30 bosons on Haldane's sphere at 2l = 8 with V₀ and V₂ repulsion

N = 30 bosons share the 9 orbitals of one Landau level on a sphere, a finite shell with l = 4. That is the value 2l = (1/3) N − 2 of the Read–Rezayi ν = 3 state. With n_m the number of pairs of angular momentum 2l − m (m even), and Haldane's pseudopotentials V_m as coefficients,
H = n₀ + 0.75 n₂.
Bound the ground-state energy E.

Bounds are rounded outwards (lower ones down, upper ones up), and the certificate's constant down. Gaps come from the printed numbers.

The 5 numbers n_m ≥ 0 sum to 435. Spread evenly over the pair states they give 258.58, the mean energy of all 4.9×10⁷ states. The occupations 11 0 0 0 0 0 19 0 0 of the L_z orbitals give E ≤ 200.77. An unrestricted condensate (70 ms) gives E ≤ 204.80. The best vector in 684,572 occupation states (75 s) gives E ≤ 190.82. Gaps to the best upper bound are given as shares of the 67.76 gained below that mean.

Minimizing ⟨H⟩ over mean n_m, under conditions that every state obeys, bounds E from below. The rank-k density multipole has the square G_k = 30 + 2 Σ R_k(m) n_m ≥ 0, where the 6j symbol in R_k(m) = 9(−1)^m{4 4 8−m; 4 4 k} makes it a polynomial in x = (8 − m)(9 − m)/40 − 1: R₁ = x, R₂ = (120 x² + 3 x − 40)/77.
With G₁ alone, the minimum 155.76 has n₀ ≈ 155.77 and n₄ ≈ 279.23, where R₁ ≈ 0.800, −0.500 and G₁ = 0. Dually, with rounded multipliers, every V_m ≥ 0.3846 + 0.7692 R₁, and Σ R_k n_m ≥ −15, so E ≥ 435·0.3846 − 15·0.7692 ≥ 155.76.
With G₁, …, G₄ alone, the minimum 165.63 has n₀ ≈ 165.63, n₄ ≈ 243.73 and n₈ ≈ 25.64, where R₄ ≈ 0.098, −0.233, 1.000 and G₁ = G₄ = 0. Dually, again with rounded multipliers, every V_m ≥ 0.4145 + 0.6972 R₁ + 0.2827 R₄, so E ≥ 435·0.4145 − 15·0.9799 ≥ 165.60.
With G₁, …, G₅ alone, the minimum 184.78 has n₀ ≈ 184.79, n₄ ≈ 148.67, n₆ ≈ 86.96 and n₈ ≈ 14.58, where R₅ ≈ 0.028, −0.290, 0.432, −1.000 and G₁ = G₄ = G₅ = 0.
Each row gives the bound, and the multipole that its minimum violates most, both from unrounded n_m.
conditions | E ≥ | gap | worst multipole | time
G_k, k ≤ 1 | 155.76 | 52% | G₅ = −123 | <1 ms
G_k, k ≤ 2 | 155.76 | 52% | G₅ = −123 | <1 ms
G_k, k ≤ 3 | 155.76 | 52% | G₅ = −123 | <1 ms
G_k, k ≤ 4 | 165.63 | 37% | G₅ = −153 | <1 ms
G_k, k ≤ 5 | 184.78 | 8.9% | all ≥ 0 | <1 ms

A rounded certificate for the full linear program subtracts
0.304 G₁ + 0.195 G₄ + 0.125 G₅
from H, leaving the constant −18.72000 and pair energies ≥ 0.46709. So E ≥ 435·0.46709 − 18.72000 ≥ 184.46. The best trial state's excess of 6.36 over that sits, by unrounded values, in G₄ (55%), G₅ (32%) and n₂ (9%), with the other 4% in smaller terms. The unrounded certificate, which isn't printed, proves the stronger 184.78.

In all, 184.78 ≤ E ≤ 190.82, with the lower bound from the unrounded certificate.

The mean n_m at each optimum, and the structure factor from all the unrounded n_m (uncertified):
m | x | spread evenly | linear program | best trial
0 | 0.80 | 164.33 | 184.79 | 125.51
2 | 0.05 | 125.67 | 0 | 87.08
4 | −0.50 | 87.00 | 148.67 | 198.01
6 | −0.85 | 48.33 | 86.96 | 24.34
8 | −1.00 | 9.67 | 14.58 | 0.07
G_k/30 for k = 1, …, 8, linear program: 0, 10.09, 6.60, 0, 0, 2.63, 5.39, 5.89.
Best trial: 0.00, 1.24, 8.13, 0.59, 0.55, 6.19, 6.89, 3.16.

Adding ⟨H⟩ ≤ 190.82 and extremizing each quantity proves that every ground state has 117.35 ≤ ⟨n₀⟩ ≤ 190.82, ⟨n₂⟩ ≤ 97.96, 154.42 ≤ ⟨G₃⟩ ≤ 260.58 and G₁ ≤ 19.9. As L(L + 1) = 20 G₁, its angular momentum is L ≤ 19, out of a possible 120.